A renormalized lower bound for the spin-1 Heisenberg chain with single-ion anisotropy and a field along z

Each site n ∈ ℤ has a spin Sₙ of length 1 (ħ = 1), and

H = Σₙ [Sₙ·Sₙ₊₁ + 0.25 (Sᶻₙ)² − 0.5 Sᶻₙ].

Bound the ground-state energy per site, e, by consistent marginals that a matrix-product tensor compresses.

Bounds are rounded outwards (lower ones down, upper ones up). Gaps come from the printed numbers.

Turning every second spin by π about z makes the summand −SˣₙSˣₙ₊₁ − SʸₙSʸₙ₊₁ + SᶻₙSᶻₙ₊₁ + 0.25 (Sᶻₙ)² − 0.5 Sᶻₙ, and all below is in that frame. Take the matrix-product state with A(+) = [[−6, −5], [5, 2]], A(0) = [[9, −1], [1, 5]] and A(−) = [[−5, 5], [−5, 3]]. On the entries 11, 12, 22 of a symmetric M, its transfer map M → ΣAMAᵀ is [[142, −8, 51], [4, −33, 0], [51, 0, 38]], with leading eigenvalue 162.70. Contracting with the left and right fixed points [[0.710, −0.015], [−0.015, 0.290]] and [[0.710, 0.015], [0.015, 0.290]] (shown rounded) gives ⟨SˣₙSˣₙ₊₁⟩ = 0.6332, ⟨SʸₙSʸₙ₊₁⟩ = 0.4047, ⟨SᶻₙSᶻₙ₊₁⟩ = −0.2693, ⟨(Sᶻₙ)²⟩ = 0.5500 and ⟨Sᶻₙ⟩ = 0.0816, so e ≤ −1.210. Bond dimension χ = 48 gives e ≤ −1.252. The best product state found has −0.908, which puts the correlation energy at about 0.344. Gaps to −1.252, in brackets below, are fractions of that.

Minimizing the energy over density matrices of a window whose left and right marginals agree gives e ≥ −1.839 on 2 sites (171%), −1.361 on 3 (32%), −1.341 on 4 (26%) and −1.287 on 5 (10%), the last in 2 s.

Beyond four sites, keep only ω = (1⊗W⊗1)ρ(1⊗W⊗1)ᵀ, of side 9χ², where W sends the inner spins to the product of their matrices: ++ → [[11, 20], [−20, −21]], +0 → [[−59, −19], [47, 5]], +− → [[55, −45], [−35, 31]], 0+ → [[−59, −47], [19, 5]], 00 → [[80, −14], [14, 24]], 0− → [[−40, 42], [−30, 20]], −+ → [[55, 35], [45, 31]], −0 → [[−40, 30], [−42, 20]], −− → [[0, −10], [10, −16]], and so on. If R and L multiply in one more spin's matrix on the right and on the left, the next length's ω′ ⪰ 0 has tr_right ω′ = (1⊗R)ω(1⊗R)ᵀ and tr_left ω′ = (L⊗1)ω(L⊗1)ᵀ. The state is also averaged over the rotation by π about z, which the four-site ρ must respect. The true state meets all these conditions whatever the tensor, so each entry below is a lower bound on e. A column ends when it stalls, closes the gap or grows costly.

sites | side of ρ | the tensor above | a χ = 3 tensor with energy −1.236
6 | 729 | −1.285 (9.6%), 0.2 s | −1.280 (8.1%), 1 s
8 | 6561 | −1.278 (7.6%), 0.3 s | −1.271 (5.5%), 3 s
12 | 3¹² | −1.277 (7.3%), 0.5 s | −1.268 (4.7%), 7 s
16 | 3¹⁶ | −1.277 (7.3%), 0.7 s | −1.267 (4.4%), 15 s
24 | 3²⁴ | not run | −1.267 (4.4%), 24 s

Compression leaves a gap of 0.015 at best in this table, 2.3 times smaller than the 0.035 of five full sites. A random χ = 2 tensor gives −1.314 (18%) on 12 sites. Altogether −1.267 ≤ e ≤ −1.252. The lower bound comes from the table's entry for 24 sites and χ = 3, and the upper from the state with χ = 48, by separate certificates that are not printed.

uncertified mean, in the turned frame | optimum on 24 sites, χ = 3 | a trial state of large χ
SˣₙSˣₙ₊₁ | 0.5230 | 0.5272
SʸₙSʸₙ₊₁ | 0.5153 | 0.5079
SᶻₙSᶻₙ₊₁ | −0.3437 | −0.3282
(Sᶻₙ)² | 0.5814 | 0.5758
Sᶻₙ | 0.0603 | 0.0657